Anticommuting sets for a compass model in a field on a graph of seven sites and nine bonds

Each site has a spin ½ with Pauli matrices X, Y, Z, and a string is a product of these. Enclose the lowest eigenvalue E₀ of
  (a) H = −Z₁Z₂ + 3X₁X₃ − 2Y₂Y₃ − X₂X₄ − Z₃Z₄ − 2Y₃Y₅ − X₄X₅ − 2Z₅Z₆ − X₆X₇ − X₁ − X₂ − 2X₃ − X₄ − X₅ − X₆ − X₇
  (b) H = −2Z₁Z₂ + X₁X₃ − Y₂Y₃ + X₂X₄ + Z₃Z₄ + Z₃Z₅ − X₄X₅ − Y₅Y₆ − 2X₆X₇ − Z₁ − Z₂ − Z₃ − Z₄ − Z₅ − Z₆ − Z₇

Bounds are rounded outwards (lower ones down, upper ones up). Percentages come from the rounded numbers as printed.

(a) Giving each term its own lowest eigenvalue, E₀ ≥ −22. These terms anticommute:
  Z₁Z₂ with X₁X₃, Y₂Y₃, X₂X₄, X₁, X₂
  X₁X₃ with Y₂Y₃, Z₃Z₄, Y₃Y₅
  Y₂Y₃ with X₂X₄, Z₃Z₄, X₂, X₃
  X₂X₄ with Z₃Z₄
  Z₃Z₄ with Y₃Y₅, X₄X₅, X₃, X₄
  Y₃Y₅ with X₄X₅, Z₅Z₆, X₃, X₅
  X₄X₅ with Z₅Z₆
  Z₅Z₆ with X₆X₇, X₅, X₆
A sum Σ aP of mutually anticommuting strings squares to Σ a², so it is at least −√(Σ a²). Splitting the terms into such groups,
  −Z₁Z₂ + 3X₁X₃ − 2Y₂Y₃ ≥ −√(1 + 9 + 4) = −√14
  −2X₃ − Z₃Z₄ ≥ −√(4 + 1) = −√5
  −X₄X₅ − 2Y₃Y₅ − 2Z₅Z₆ ≥ −√(1 + 4 + 4) = −3
  −X₁ − X₂ − X₄ − X₂X₄ − X₅ − X₆ − X₇ − X₆X₇ ≥ −8 (term by term)
and E₀ ≥ −11 − √5 − √14 ≥ −16.9778.

Putting a = ⟨P⟩ gives Σ⟨P⟩² ≤ 1 on any such set. These inequalities can be added with weights, even where the sets overlap. The weighted sets
  1 × {Z₁Z₂, X₁}
  3 × {Z₁Z₂, X₁X₃, Y₂Y₃}
  1 × {Z₁Z₂, Y₂Y₃, X₂}
  1 × {Y₂Y₃, X₂X₄, Z₃Z₄}
  1 × {Z₃Z₄, X₄}
  2 × {Z₃Z₄, Y₃Y₅, X₃}
  1 × {Y₃Y₅, X₄X₅, Z₅Z₆}
  1 × {Y₃Y₅, Z₅Z₆, X₅}
  1 × {Z₅Z₆, X₆}
  1 × {X₇}
  1 × {Z₅Z₆, X₆X₇}
add up to 5⟨Z₁Z₂⟩² + 3⟨X₁X₃⟩² + 5⟨Y₂Y₃⟩² + ⟨X₂X₄⟩² + 4⟨Z₃Z₄⟩² + 4⟨Y₃Y₅⟩² + ⟨X₄X₅⟩² + 4⟨Z₅Z₆⟩² + ⟨X₆X₇⟩² + ⟨X₁⟩² + ⟨X₂⟩² + 2⟨X₃⟩² + ⟨X₄⟩² + ⟨X₅⟩² + ⟨X₆⟩² + ⟨X₇⟩² ≤ 14. By Cauchy–Schwarz, with each squared coupling divided by its coefficient in that sum,
  ⟨H⟩² ≤ 14·(1/5 + 9/3 + 4/5 + 1 + 1/4 + 4/4 + 1 + 4/4 + 1 + 1 + 1 + 4/2 + 1 + 1 + 1 + 1) = 483/2,
so E₀ ≥ −√966/2 ≥ −15.5403.

For an upper bound, take these blocks side by side (unnormalized, with Z = 1 on ↑):
  2|↑↑↑⟩ + 2|↑↑↓⟩ + 2|↑↓↑⟩ + |↑↓↓⟩ − |↓↑↑⟩ − 2|↓↑↓⟩ − 2|↓↓↑⟩ − 2|↓↓↓⟩ on sites 1, 2 and 3, with ⟨X₁⟩ = ⟨X₁X₃⟩ = −12/13, ⟨X₂⟩ = ⟨X₃⟩ = 12/13, ⟨Y₃⟩ = ⟨Z₃⟩ = 0, ⟨Z₁Z₂⟩ = 3/13, ⟨Y₂Y₃⟩ = 4/13
  |↑⟩ + |↓⟩ on site 4, with ⟨X₄⟩ = 1, ⟨Z₄⟩ = 0
  3|↑↑↑⟩ + 3|↑↑↓⟩ + 2|↑↓↑⟩ + 2|↑↓↓⟩ + 2|↓↑↑⟩ + 2|↓↑↓⟩ + 3|↓↓↑⟩ + 3|↓↓↓⟩ on sites 5, 6 and 7, with ⟨X₅⟩ = ⟨X₆⟩ = ⟨X₆X₇⟩ = 12/13, ⟨Y₅⟩ = 0, ⟨X₇⟩ = 1, ⟨Z₅Z₆⟩ = 5/13
A term's mean is the product of its parts' means in the blocks. This gives ⟨H⟩ = −3/13 + 3·(−12/13) − 2·(4/13) − 12/13 − 12/13 − 2·(5/13) − 12/13 + 12/13 − 12/13 − 2·(12/13) − 1 − 12/13 − 12/13 − 1 = −167/13 ≤ −12.8461.

Hence −15.5403 ≤ E₀ ≤ −12.8461, a gap of 21% of the trial energy's depth below the spectrum's mean (at 0). Numerically (uncertified) E₀ ≈ −13.2236, so the lower bound has 86% of the slack. In the numerical ground state the sets have Σ⟨P⟩² ≈ 0.97, 0.93, 0.99, 0.93, 1.00, 0.92, 0.98, 0.99, 0.99, 1.00, 0.99. Equality in the bound would need, among other things, ⟨X₁⟩ ≈ 0.90, ⟨Y₃Y₅⟩ ≈ 0.45 and ⟨Y₂Y₃⟩ ≈ 0.36, where that state has −0.95, 0.28 and 0.29.

(b) Term by term, E₀ ≥ −18. These terms anticommute:
  Z₁Z₂ with X₁X₃, Y₂Y₃, X₂X₄
  X₁X₃ with Y₂Y₃, Z₃Z₄, Z₃Z₅, Z₁, Z₃
  Y₂Y₃ with X₂X₄, Z₃Z₄, Z₃Z₅, Z₂, Z₃
  X₂X₄ with Z₃Z₄, Z₂, Z₄
  Z₃Z₄ with X₄X₅
  Z₃Z₅ with X₄X₅, Y₅Y₆
  X₄X₅ with Y₅Y₆, Z₄, Z₅
  Y₅Y₆ with X₆X₇, Z₅, Z₆
  X₆X₇ with Z₆, Z₇
Grouping the terms,
  −2Z₁Z₂ + X₁X₃ − Y₂Y₃ ≥ −√(4 + 1 + 1) = −√6
  X₂X₄ − Z₄ ≥ −√(1 + 1) = −√2
  −X₄X₅ + Z₃Z₅ ≥ −√(1 + 1) = −√2
  −Z₆ − Y₅Y₆ − 2X₆X₇ ≥ −√(1 + 1 + 4) = −√6
  −Z₁ − Z₂ − Z₃ + Z₃Z₄ − Z₅ − Z₇ ≥ −6 (term by term)
and E₀ ≥ −6 − 2√2 − 2√6 ≥ −13.7275.

The weighted sets
  2 × {X₁X₃, Z₁}
  2 × {Z₁Z₂, X₁X₃, Y₂Y₃}
  2 × {X₁X₃, Y₂Y₃, Z₃}
  2 × {Z₁Z₂, Y₂Y₃, X₂X₄}
  2 × {Y₂Y₃, X₂X₄, Z₂}
  2 × {Y₂Y₃, X₂X₄, Z₃Z₄}
  2 × {X₄X₅, Z₄}
  2 × {X₄X₅, Y₅Y₆, Z₅}
  2 × {Z₃Z₅, X₄X₅, Y₅Y₆}
  3 × {Y₅Y₆, X₆X₇, Z₆}
  3 × {X₆X₇, Z₇}
add up to 4⟨Z₁Z₂⟩² + 6⟨X₁X₃⟩² + 10⟨Y₂Y₃⟩² + 6⟨X₂X₄⟩² + 2⟨Z₃Z₄⟩² + 2⟨Z₃Z₅⟩² + 6⟨X₄X₅⟩² + 7⟨Y₅Y₆⟩² + 6⟨X₆X₇⟩² + 2⟨Z₁⟩² + 2⟨Z₂⟩² + 2⟨Z₃⟩² + 2⟨Z₄⟩² + 2⟨Z₅⟩² + 3⟨Z₆⟩² + 3⟨Z₇⟩² ≤ 24. By Cauchy–Schwarz,
  ⟨H⟩² ≤ 24·(4/4 + 1/6 + 1/10 + 1/6 + 1/2 + 1/2 + 1/6 + 1/7 + 4/6 + 1/2 + 1/2 + 1/2 + 1/2 + 1/2 + 1/3 + 1/3) = 5524/35,
so E₀ ≥ −12.5630.

For an upper bound, take these blocks side by side:
  |↑↑⟩ on sites 1 and 2, with ⟨X₁⟩ = ⟨X₂⟩ = ⟨Y₂⟩ = 0, ⟨Z₁⟩ = ⟨Z₂⟩ = ⟨Z₁Z₂⟩ = 1
  |↓↑⟩ on sites 3 and 4, with ⟨X₃⟩ = ⟨Y₃⟩ = ⟨X₄⟩ = 0, ⟨Z₃⟩ = ⟨Z₃Z₄⟩ = −1, ⟨Z₄⟩ = 1
  7|↑↑↑⟩ + 3|↑↓↓⟩ − |↓↓↑⟩ on sites 5, 6 and 7, with ⟨X₅⟩ = 0, ⟨Z₅⟩ = 57/59, ⟨Z₆⟩ = 39/59, ⟨Z₇⟩ = 41/59, ⟨Y₅Y₆⟩ = 14/59, ⟨X₆X₇⟩ = 42/59
This gives ⟨H⟩ = −2 − 1 + (−1)·(57/59) − 14/59 − 2·(42/59) − 1 − 1 + 1 − 1 − 57/59 − 39/59 − 41/59 = −587/59 ≤ −9.9491.

Hence −12.5630 ≤ E₀ ≤ −9.9491, a gap of 26% of the trial energy's depth below the spectrum's mean (at 0). Numerically E₀ ≈ −10.4294, so the lower bound has 82% of the slack. In the ground state the sets have Σ⟨P⟩² ≈ 1.00, 0.96, 0.99, 0.94, 1.00, 0.89, 0.96, 0.99, 0.89, 1.00, 0.98. Equality in the bound would need, among other things, ⟨Z₃⟩ ≈ 0.96, ⟨X₂X₄⟩ ≈ −0.32 and ⟨Z₃Z₅⟩ ≈ −0.96, where that state has −0.93, −0.21 and −0.88.